Frustrating spins 1 on an octahedron

All 6 sites have spin s = 1. H = Σ J Sᵢ·Sⱼ over 12 bonds:
J = 3 on 1–5, 2–5
J = 1 on 1–3, 2–3, 3–4, 3–6, 4–5, 5–6
J = x on 1–2, 1–4, 2–6, 4–6
As x rises from 0, bound the first point x* at which the ground state's total spin changes.

Bounds are rounded outwards (lower ones down, upper ones up), and the intercepts and slopes of the states' lines are rounded up. Percentages come from the printed bounds.

Write H = A + xB. For x ≤ 0, Lieb–Mattis applies to the sublattices {1,2,4,6} and {3,5}, of spins 4×1 = 4 and 2×1 = 2, so S = 2. Let E be the lowest energy with S = 2, and F that of the other 6 sectors. Certified diagonalization (<0.1 s) gives, at x = 0:
S | multiplets | energy ≥ | slope ⟨B⟩ ≤
0 | 15 | −12.001 | −0.999
1 | 36 | −13.647 | 0.938
2 | 40 | −15.427 | 3.902
3 | 29 | −11.932 | 3.876
4 | 15 | −7.148 | 3.843
5 | 5 | 1.018 | 3.858
The one sector left out has energy ≥ 11.999.

Split B into solvable pieces, with S(…) summing spins:
  S(1,6)·S(2,4) ≥ −2×(2 + 1) = −6
So B ≥ −6. By Weyl, F ≥ −13.647 − 6x while E's state at x = 0 gives E ≤ −15.426 + 3.902x, so x* ≥ 1.779/9.902 ≥ 0.179.

E and F are concave, so they lie above their chords and below their states' lines ⟨A⟩ + x⟨B⟩. The spin holds while one of E's lines is under F's chords, and has changed once one of F's lines is under E's chords. A coarse scan first finds the spin changed at x = 1, so start there.
x = 1: E ≥ −11.559 with line −15.378 + 3.82x, and F ≥ −13.545 (S = 0) with line −11.45 − 2.093x.
  −15.426 + 3.902x minus F's chord is −1.779 at 0 and 2.021 at 1, so x* ≥ 1×1.779/3.8 ≥ 0.46.
  S = 1's line from x = 0, −13.646 + 0.938x, minus E's chord is 1.781 at 0 and −1.149 at 1, so x* ≤ 1×1.781/2.93 ≤ 0.61.
x = 0.5: E ≥ −13.483 with line −15.418 + 3.872x, and F ≥ −13.271 (S = 1) with line −13.56 + 0.58x.
  [0, 0.5] is safe: at worst, at 0.5, −13.482 < −13.271.
  −15.418 + 3.872x minus F's chord is −0.211 at 0.5 and 1.999 at 1, so x* ≥ 0.5 + 0.5×0.211/2.21 ≥ 0.547.
  −13.56 + 0.58x minus E's chord is 0.213 at 0.5 and −1.421 at 1, so x* ≤ 0.5 + 0.5×0.213/1.634 ≤ 0.566.
x = 0.57: E ≥ −13.2119 with line −15.4155 + 3.8662x, and F ≥ −13.2312 (S = 1) with line −13.5369 + 0.5366x.
  −15.4155 + 3.8662x minus F's chord is −0.2114 at 0.5 and 0.019434 at 0.57, so x* ≥ 0.5 + 0.07×0.2114/0.230834 ≥ 0.5641.
  −13.5369 + 0.5366x minus E's chord is 0.2144 at 0.5 and −0.019138 at 0.57, so x* ≤ 0.5 + 0.07×0.2144/0.233538 ≤ 0.5643.

So 0.5641 ≤ x* ≤ 0.5643. The width is 0.035% of the lower end, and Weyl's bound reached 32% of that end. To first order in x, S = 1 would cross at (−13.647 + 15.427)/(3.902 − 0.938) ≈ 0.601. Classical spins start to cant near 0.610. Further diagonalization finds a ground state with S = 1 at x = 0.566; S = 0 at x = 1, 1.5 and 2; S = 1 at x = 3; S = 0 at x = 5 and 10.